A donor with 31 nuclei, in a field

An electron spin 1/2 has H = 200 Sᶻ + Σ A S·I (model values, MHz) with 1 × ³¹P (I = 1/2, A = 50), 6 × ²⁹Si (I = 1/2, A = 24) and 24 × ²⁹Si (I = 1/2, A = 5). Bound the lowest energy E at M = Sᶻ + Σ Iᶻ = −10, 0 and 5.

Bounds are rounded outwards (lower ones down, upper ones up), and the pieces' minima and the coefficients in Hψ/ψ are rounded down. Gains and percentages come from the printed bounds.

A star of bonds has no sign problem, so by Perron–Frobenius each group's total spin K is maximal in the lowest state, K = (1/2, 3, 12). Give each a piece A S·K + βSᶻ − μm, with m = Sᶻ + Kᶻ. These sum to H − μM if Σβ = 200 + 2μ, and then E ≥ μM + the sum of their minima. Their lower Breit–Rabi levels are −A/4 − μm − ½√(A²(K+½)² + 2Aβm + β²), or AK/2 ± β/2 − μm in the stretched states m = ±(K+½). With μ = 0, β = (119, 80, 1) gives E ≥ −77.039 − 81.922 − 32.961 = −191.922 at every M.

Barta's bound is E ≥ min Hψ/ψ for any ψ > 0, with the off-diagonal elements made negative. View a group as 2K qubits with n up, and take ψ = Π zⁿ. To the diagonal energy, flip-flops add −Σ|A|z(2K − n)/2 with the electron up, and −Σ|A|n/(2z) with it down.

M = −10. The basis state Sᶻ = −1/2, Kᶻ = (1/2, 2, −12) gives E ≤ −(200 + 50×1/2 + 24×2 − 5×12)/2 = −106.5. With μ = −6 the minima are:
  A = 50, β = 49, at m = 0: −12.5 − ½√(50² + 49²) ≥ −47.504
  A = 24, β = 57, at m = 1/2: −6 + 3 − ½√(84² + 1368 + 57²) ≥ −57.021
  A = 5, β = 82, at m = −23/2: −1.25 − 69 − ½√(62.5² − 9430 + 82²) ≥ −87.573
So E ≥ −47.504 − 57.021 − 87.573 + 60 = −132.098. With z = (1.99, 1.8, 0.155), Hψ/ψ is at least:
  electron up, Σn = 5: −167.15 + 74.75n₁ + 33.6n₂ + 2.887n₃, least at (0, 0, 5): −152.715
  electron down, Σn = 6: −21.5 − 37.563n₁ − 18.667n₂ − 18.63n₃, least at (1, 5, 0): −152.398
So E ≥ −152.715 by Barta. Diagonalizing 24 states certifies [−118.238, −118.237], with ⟨Kᶻ⟩ ≈ (0.42, 1.83, −11.81).

M = 0. The basis state Sᶻ = −1/2, Kᶻ = (1/2, 3, −3) gives E ≤ −(200 + 50×1/2 + 24×3 − 5×3)/2 = −141. With μ = −2.4 the minima are:
  A = 50, β = 71, at m = 0: −12.5 − ½√(50² + 71²) ≥ −55.920
  A = 24, β = 23.2, at m = 5/2: −6 + 6 − ½√(84² + 2784 + 23.2²) ≥ −50.937
  A = 5, β = 101, at m = −7/2: −1.25 − 8.4 − ½√(62.5² − 3535 + 101²) ≥ −61.061
So E ≥ −55.920 − 50.937 − 61.061 = −167.918. With z = (2.1, 2.1, 2.1), Hψ/ψ is at least:
  electron up, Σn = 15: −308.2 + 77.5n₁ + 37.2n₂ + 7.75n₃, least at (0, 0, 15): −191.95
  electron down, Σn = 16: −21.5 − 36.905n₁ − 17.715n₂ − 3.691n₃, least at (1, 6, 9): −197.914
So E ≥ −197.914 by Barta. Diagonalizing 28 states certifies [−151.678, −151.677], with ⟨Kᶻ⟩ ≈ (0.46, 2.72, −2.72).

M = 5. The basis state Sᶻ = −1/2, Kᶻ = (1/2, 3, 2) gives E ≤ −(200 + 50×1/2 + 24×3 + 5×2)/2 = −153.5. With μ = −2 the minima are:
  A = 50, β = 75, at m = 0: −12.5 − ½√(50² + 75²) ≥ −57.570
  A = 24, β = 29, at m = 5/2: −6 + 5 − ½√(84² + 3480 + 29²) ≥ −54.332
  A = 5, β = 92, at m = 1/2: −1.25 + 1 − ½√(62.5² + 460 + 92²) ≥ −56.886
So E ≥ −57.570 − 54.332 − 56.886 − 10 = −178.788. With z = (2.37, 2.37, 4.43), Hψ/ψ is at least:
  electron up, Σn = 20: −474.19 + 84.25n₁ + 40.44n₂ + 13.575n₃, least at (0, 0, 20): −202.69
  electron down, Σn = 21: −21.5 − 35.549n₁ − 17.064n₂ − 3.065n₃, least at (1, 6, 14): −202.343
So E ≥ −202.69 by Barta. Diagonalizing 28 states certifies [−163.237, −163.236], with ⟨Kᶻ⟩ ≈ (0.47, 2.80, 2.20).

Each bound's distance from the upper end of E's enclosure, relative to that end's gain below the basis state. The last two bounds optimize a log ψ that is quadratic in the n's:
M | gain | pieces | Barta | quadratic, lower | quadratic, upper
−10 | 11.737 | 118% | 294% | −119.02 (6.7%) | −118.188 (0.42%)
0 | 10.677 | 152% | 433% | −155.09 (32%) | −151.579 (0.92%)
5 | 9.736 | 160% | 405% | −166.34 (32%) | −163.173 (0.65%)